Density-matrix conditions for a seven-site cluster with 12 bonds in the Hubbard model

The seven sites have one orbital each, and the 12 bonds are 1–2–…–7, 1–5, 2–7, 3–6, 3–7, 4–7 and 5–7. The Hamiltonian is H = −t Σ hᵢⱼ + Σ εᵢnᵢ + U Σ nᵢ↑nᵢ↓, where hᵢⱼ = Σσ (c†ᵢσ cⱼσ + h.c.) hops along a bond. Here t = 1 and U = 4, so energies are in units of t. The site energy εᵢ is 3 on site 2, and 0 elsewhere.

We bound E₀, the lowest energy of this finite lattice model with eight electrons and any spin, by minimizing ⟨H⟩ under conditions that every two-electron density matrix obeys. The dual solutions are verified in interval arithmetic.

Bounds are rounded outwards (lower ones down, upper ones up). Gaps, gains and their percentages come from the printed numbers.

The one-electron levels are −3.480, −0.740, 0, 0.174, 1.097, 2.134 and 3.815, so eight free electrons close a shell below a gap of 0.923. The best determinant found, with Sᶻ = 1, gives E₀ ≤ 1.337 and a Lanczos vector of spin 0 over 1225 determinants gives E₀ ≤ 0.670, a correlation energy of 0.667.

Averaged over spin rotations and the symmetry (4↔6), the one- and two-electron density matrices have 437 distinct entries, which fix ⟨H⟩ and are tied by ⟨Σnᵢ⟩ = 8 and ⟨c†c(Σnᵢ − 8)⟩ = 0. Condition D asks for ⟨A†A⟩ ≥ 0 for every combination A of products cc, which gives blocks of 28 singlet and 21 triplet pairs. Alone, it lets all 28 electron pairs take the ground state of two electrons with the one-body terms divided by 7. That energy is at least −0.8240 for a singlet and −0.6029 for a triplet, so E₀ ≥ 28×(−0.8240) = −23.0720. This puts 7.09 electrons in one orbital.

Q does the same for c†c†, and G for c†c less a constant, with 49 charge and 49 spin operators. T1 and T2 ask for ⟨A†A + AA†⟩ ≥ 0 with A made of ccc or of c†cc, in which three-electron terms cancel; T2 has 343 spin-½ and 147 spin-3/2 operators. Symmetry splits the blocks further.

conditions | largest block | seconds | E₀ ≥ | gap/correlation energy
DQ | 22 | 0.2 | −0.612 | 192%
DG | 37 | 0.3 | −0.252 | 138%
DQG | 37 | 0.3 | 0.202 | 70%
DQG + T1 | 76 | 0.6 | 0.392 | 42%
DQG + T2 terms within a bond | 60 | 0.5 | 0.202 | 70%
DQG + T2 terms on any two sites | 99 | 0.6 | 0.246 | 64%
DQG + T1 + T2 | 234 | 5.1 | 0.497 | 26%

The optima found violate the missing conditions by these lowest eigenvalues, for A with a unit vector of coefficients over distinct products of spin orbitals.

optimum | Q (singlet, triplet) | G (charge, spin) | T1 (spin ½, 3/2) | T2 (spin ½, 3/2)
D | −2.7, −2.7 | −3.9, −21 | −2.8, −2.8 | −21, −21
DQ | imposed | −0.24, −0.24 | −0.10, −0.063 | −0.33, −0.29
DG | −0.16, −0.027 | imposed | −0.16, −0.028 | −0.21, −0.070
DQG | imposed | imposed | −0.039, −0.030 | −0.058, −0.050
DQG + T1 | imposed | imposed | imposed | −0.021, −0.030

A most violated T2 operator at the DQG optimum has 2%, 65% and 33% of its weight on one, two and three sites. Of the 0.295 that T1 and T2 gain together, T1 alone brings 64% and T2 within bonds 0%. Taking one block out of DQG lowers its unrounded bound by 0.401 for Q's singlets, 0.252 for G's spin block, 0.085 for D's singlets, 0.073 for G's charge block and 0.033 for Q's triplets, and by under 0.001 for D's triplets. Some of the uncertified optimal moments compare with the symmetry-averaged trial state's as follows.

moment | DQ | DQG | all five | trial state
⟨n₁⟩ | 1.280 | 1.330 | 1.346 | 1.368
⟨n₂⟩ | 0.849 | 0.782 | 0.751 | 0.716
⟨n₃⟩ | 1.167 | 1.194 | 1.214 | 1.174
⟨n₄⟩ | 1.220 | 1.178 | 1.178 | 1.260
⟨n₅⟩ | 1.216 | 1.221 | 1.220 | 1.214
⟨n₁↑n₁↓⟩ | 0.288 | 0.354 | 0.375 | 0.400
⟨n₂↑n₂↓⟩ | 0.031 | 0.045 | 0.047 | 0.040
⟨n₃↑n₃↓⟩ | 0.194 | 0.232 | 0.262 | 0.237
⟨n₄↑n₄↓⟩ | 0.231 | 0.203 | 0.212 | 0.286
⟨n₅↑n₅↓⟩ | 0.238 | 0.268 | 0.280 | 0.284
⟨h₁₂⟩ | 1.256 | 1.141 | 1.155 | 1.217
⟨h₁₅⟩ | 0.921 | 0.908 | 0.915 | 0.922
⟨h₂₃⟩ | 0.982 | 0.895 | 0.941 | 1.063
⟨h₂₇⟩ | 0.368 | 0.519 | 0.472 | 0.157
⟨h₃₄⟩ | 0.434 | 0.524 | 0.504 | 0.307
⟨S₁·S₂⟩ | −0.513 | −0.262 | −0.252 | −0.264
⟨S₁·S₅⟩ | −0.298 | −0.173 | −0.160 | −0.160
⟨S₂·S₃⟩ | −0.332 | −0.188 | −0.208 | −0.270
⟨S₂·S₇⟩ | −0.064 | −0.062 | −0.063 | −0.004
natural occupation 3 | 1.838 | 1.754 | 1.763 | 1.810
natural occupation 4 | 1.591 | 1.368 | 1.348 | 1.764
natural occupation 5 | 0.548 | 0.791 | 0.770 | 0.272
natural occupation 6 | 0.125 | 0.172 | 0.191 | 0.195

As U varies, the first three rungs give these lower bounds.

U | best determinant | trial spin | E₀ ≤ | DQ | DG | DQG | last gap/correlation energy
−4 | −19.543 | 0 | −20.218 | −62.400 | −20.473 | −20.339 | 18%
1 | −5.478 | 0 | −5.549 | −5.685 | −5.578 | −5.562 | 18%
2 | −2.932 | 0 | −3.233 | −3.679 | −3.410 | −3.304 | 24%
4 | 1.337 | 0 | 0.670 | −0.612 | −0.252 | 0.202 | 70%
8 | 6.996 | 1 | 6.209 | 4.082 | 4.021 | 5.287 | 117%
16 | 15.368 | 1 | 15.081 | 12.483 | 10.160 | 13.851 | 429%